Magnetization curves of an Ising model on the stuffed kagome lattice, with J₁, J₁′, J₂ and J₃

The infinite stuffed kagome lattice consists of the integer points (x, y), of type A where x and y are both even and B elsewhere, with metric R² = x² + xy + y². Each site has a spin σ = ±1, and H = Σ J σᵢσⱼ, counting each pair once, with couplings labelled by symmetry class.

class | R² | example | pairs per site
1 | 1 | (0,0) to (1,0), A–B | 3/2
1′ | 1 | (1,0) to (0,1), B–B | 3/2
2 | 3 | (0,0) to (1,1), A–B | 3/2
3 | 4 | (0,1) to (2,1), B–B, ends share no class-1 neighbours | 3/2

Bound the least energy per site E₀ at each magnetization M from 0 to 1, for (J₁, J₁′, J₂, J₃) = (6, 3, 1, 6), (12, 7, 1, 2), (20, 9, 2, 5), (20, 9, 19, 17) and (3, 3, 1, 1).

With spatial averages M = ⟨σ⟩ and C = ⟨σᵢσⱼ⟩, the energy per site is E = (3/2)J₁C₁ + (3/2)J₁′C₁′ + (3/2)J₂C₂ + (3/2)J₃C₃. An inequality that holds in every state of a small cluster can be averaged over all the cluster's symmetry images. That makes it a linear constraint on these moments in any configuration, periodic or not. Below, a, b, c, … are the values on a cluster's sites, in order, and brackets give the classes of their pairs. Coexisting domains of two structures attain the chord between their points (M, E). Kanamori's method proves a chord to be E₀ by writing E minus the chord as a sum of nonnegative terms. Overall M = (M_A + 3M_B)/4.

For (6, 3, 1, 6), E = 9C₁ + (9/2)C₁′ + (3/2)C₂ + 9C₃. A search of periodic cells suggests these structures, with moments (M_A, M_B, C₁, C₁′, C₂, C₃):
I: σ = +1 only at (0,0), (1,1), (2,1), (1,2), (3,2), (2,3), (3,3), with periods (4,0), (0,4) (16-site 2×2 cell); (−1/2, 0, −1/2, 0, 1/2, −1); M = −1/8, E = −51/4
II: σ = −1 only at (0,0), (1,1), (2,1), (1,2), (3,2), (2,3), (3,3), with periods (4,0), (0,4) (16-site 2×2 cell); (1/2, 0, −1/2, 0, 1/2, −1); M = 1/8, E = −51/4
III: σ = −1 only at (1,0), (3,0), (0,1), (3,1), (0,3), (1,3), with periods (4,0), (0,4) (16-site 2×2 cell); (1, 0, 0, 0, 0, −1); M = 1/4, E = −9
IV: σ = −1 only at (0,1), (3,1), (1,2), with periods (2,2), (−2,4) (12-site √3×√3 cell); (1, 1/3, 1/3, −1/3, 1/3, −1/3); M = 1/2, E = −1
V: σ = +1 everywhere; (1, 1, 1, 1, 1, 1); M = 1, E = 24

On the straight row a (0,1), b (1,1), c (2,1) [types BBB; ab, bc in class 1′; ac in 3], ⟨(a+b+c)²⟩ = 3 + 4C₁′ + 2C₃ ≥ 1, as the sum is odd, so L₁ = 1 + 2C₁′ + C₃ ≥ 0.
On the right triangle a (0,0), b (−2,1), c (0,1) [types ABB; ac in 1; ab in 2; bc in 3], (a+b+c)² ≥ 1 gives L₂ = 1 + C₁ + C₂ + C₃ ≥ 0.
On (0,0), (1,0), (0,1) [types ABB; ab, ac in 1; bc in 1′], (a+b+c)² ≥ 1 gives L₃ = 1 + 2C₁ + C₁′ ≥ 0.
Chord I–II is exact, as E + 51/4 = (3/8)L₁ + (3/2)L₂ + (15/4)L₃ + (57/8)(1 + C₃) ≥ 0.
On (0,0), (1,0) [types AB; in class 1], L₄ = ⟨(1−a)(1−b)⟩ = 1 − M_A − M_B + C₁ ≥ 0.
On (0,1), (2,1) [types BB; in class 3], L₅ = ⟨(1−a)(1−b)⟩ = 1 − 2M_B + C₃ ≥ 0.
On a (2,−1), b (0,0), c (1,0), d (0,1) [types BABB; bc, bd in 1; ac, cd in 1′; ab in 2; ad in 3], ⟨(a+b+c+d−1)²⟩ = 5 − 2M_A − 6M_B + 4C₁ + 4C₁′ + 2C₂ + 2C₃ ≥ 1, so L₆ = 2 − M_A − 3M_B + 2C₁ + 2C₁′ + C₂ + C₃ ≥ 0.
Chord II–III is exact, as E − (30M − 33/2) = (3/4)L₁ + 6L₄ + 6L₅ + (3/2)L₆ + (3/4)(1 + C₃) ≥ 0.
Chord III–IV is exact, as E − (32M − 17) = (3/4)L₁ + 6L₄ + (27/4)L₅ + (3/2)L₆ + (1/2)(1 − M_A) ≥ 0.
On (0,0), (1,1) [types AB; in class 2], L₇ = ⟨(1−a)(1−b)⟩ = 1 − M_A − M_B + C₂ ≥ 0.
On (1,0), (0,1) [types BB; in class 1′], L₈ = ⟨(1−a)(1−b)⟩ = 1 − 2M_B + C₁′ ≥ 0.
Chord IV–V is exact, as E − (50M − 26) = 9L₄ + 9L₅ + (3/2)L₇ + (9/2)L₈ + 2(1 − M_A) ≥ 0.

So in a field, with energy E − hM, M = 1/8 for 0 < h < 30, M = 1/4 for 30 < h < 32, M = 1/2 for 32 < h < 50 and M = 1 for h > 50. A linear program at fixed M also bounds E₀, starting from the range that the one-site moments leave each term alone (Fréchet's inequalities). The table gives its bound at the M of II, III and IV as larger clusters are admitted, and the worst gap there, relative to the 105/8 by which II beats a random arrangement with the same M, which has E = 3/8.

M | 1/8 | 1/4 | 1/2 | gap
each term alone (Fréchet) | −75/4 | −27/2 | −1 | 46%
plus L on ≤ 3 sites | −51/4 | −99/10 | −1 | 6.9%
plus L on ≤ 4 sites | −51/4 | −9 | −1 | 0

For (12, 7, 1, 2), E = 18C₁ + (21/2)C₁′ + (3/2)C₂ + 3C₃. The candidates are:
I: M = −1/8, E = −45/4
II: M = 1/8, E = −45/4
VI: σ = −1 only where x − y ≡ 0 mod 3 (12-site √3×√3 cell); (1/3, 1/3, −1/3, −1/3, 1, −1/3); M = 1/3, E = −9
VII: σ = −1 on type A and σ = +1 on type B; (−1, 1, −1, 1, −1, 1); M = 1/2, E = −6
V: M = 1, E = 33

Chord I–II is exact, as E + 45/4 = (9/8)L₁ + (3/2)L₂ + (33/4)L₃ + (3/8)(1 + C₃) ≥ 0.
Chord II–VI is exact, as E − ((54/5)M − 63/5) = (3/10)L₁ + (69/10)L₃ + (6/5)L₄ + (6/5)L₅ + (3/2)L₆ ≥ 0.
Chord VI–VII is exact, as E − (18M − 15) = 6L₃ + 3L₄ + (3/2)L₅ + (3/2)L₆ + (3/2)L₈ ≥ 0.
Chord VII–V is exact, as E − (78M − 45) = 18L₄ + 3L₅ + (3/2)L₇ + (21/2)L₈ + 12(1 − M_B) ≥ 0.
So M = 1/8 for 0 < h < 54/5, M = 1/3 for 54/5 < h < 18, M = 1/2 for 18 < h < 78 and M = 1 for h > 78.

For (20, 9, 2, 5), E = 30C₁ + (27/2)C₁′ + 3C₂ + (15/2)C₃. The candidates are:
I: M = −1/8, E = −21
II: M = 1/8, E = −21
VII: M = 1/2, E = −12
V: M = 1, E = 54

Chord I–II is exact, as E + 21 = 3L₂ + (27/2)L₃ + (9/2)(1 + C₃) ≥ 0.
Chord II–VII is exact, as E − (24M − 24) = (3/2)L₂ + (21/2)L₃ + (9/2)L₄ + (9/2)L₅ + (3/2)L₆ ≥ 0.
Chord VII–V is exact, as E − (132M − 78) = 30L₄ + (15/2)L₅ + 3L₇ + (27/2)L₈ + 24(1 − M_B) ≥ 0.
So M = 1/8 for 0 < h < 24, M = 1/2 for 24 < h < 132 and M = 1 for h > 132.

For (20, 9, 19, 17), E = 30C₁ + (27/2)C₁′ + (57/2)C₂ + (51/2)C₃. The candidates are:
VIII: σ = −1 only at (1,0), (0,1), (2,1), (3,1), (1,2), (1,3), with periods (2,2), (−2,4) (12-site √3×√3 cell); (1, −1/3, −1/3, −1/3, −1/3, −1/3); M = 0, E = −65/2
IX: σ = −1 only at (0,0), (0,1), (3,1), (0,2), (1,2), with periods (2,2), (−2,4) (12-site √3×√3 cell); (−1/3, 1/3, 1/3, −1/3, −1, −1/3); M = 1/6, E = −63/2
VII: M = 1/2, E = −39/2
V: M = 1, E = 195/2

On (0,0), (1,0), (1,1) [types ABB; ab in 1; bc in 1′; ac in 2], (a+b+c)² ≥ 1 gives L₉ = 1 + C₁ + C₁′ + C₂ ≥ 0.
Chord VIII–IX is exact, as E − (6M − 65/2) = (5/2)L₁ + (43/2)L₂ + (3/2)L₆ + (11/2)L₉ ≥ 0.
Chord IX–VII is exact, as E − (36M − 75/2) = (33/2)L₂ + (9/4)L₅ + (27/4)L₆ + (9/4)L₇ + 3(1 + C₂) ≥ 0.
Chord VII–V is exact, as E − (234M − 273/2) = 30L₄ + (51/2)L₅ + (57/2)L₇ + (27/2)L₈ + 39(1 − M_B) ≥ 0.
So M = 0 for 0 < h < 6, M = 1/6 for 6 < h < 36, M = 1/2 for 36 < h < 234 and M = 1 for h > 234.

For (3, 3, 1, 1), E = (9/2)C₁ + (9/2)C₁′ + (3/2)C₂ + (3/2)C₃. The candidates are:
VIII: M = 0, E = −4
VI: M = 1/3, E = −2
VII: M = 1/2, E = 0
V: M = 1, E = 12

On (1,0), (0,1), (1,1) [types BBB; all pairs in class 1′], (a+b+c)² ≥ 1 gives L₁₀ = 1 + 3C₁′ ≥ 0.
Chord VIII–VI is exact, as E − (6M − 4) = (3/4)L₃ + (3/2)L₆ + (1/4)L₁₀ ≥ 0.
Chord VI–VII is exact, as E − (12M − 6) = (3/2)L₄ + (3/2)L₆ + (3/2)L₈ ≥ 0.
Chord VII–V is exact, as E − (24M − 12) = (9/2)L₄ + (3/2)L₅ + (3/2)L₇ + (9/2)L₈ ≥ 0.
So M = 0 for 0 < h < 6, M = 1/3 for 6 < h < 12, M = 1/2 for 12 < h < 24 and M = 1 for h > 24. At M = 0 the linear program's bound, with Fréchet's inequalities always kept, drops from −4 to −5 without L₃. No other single L matters there.

The searches whose results were kept took 0.01 s, with candidate clusters and inequalities already listed.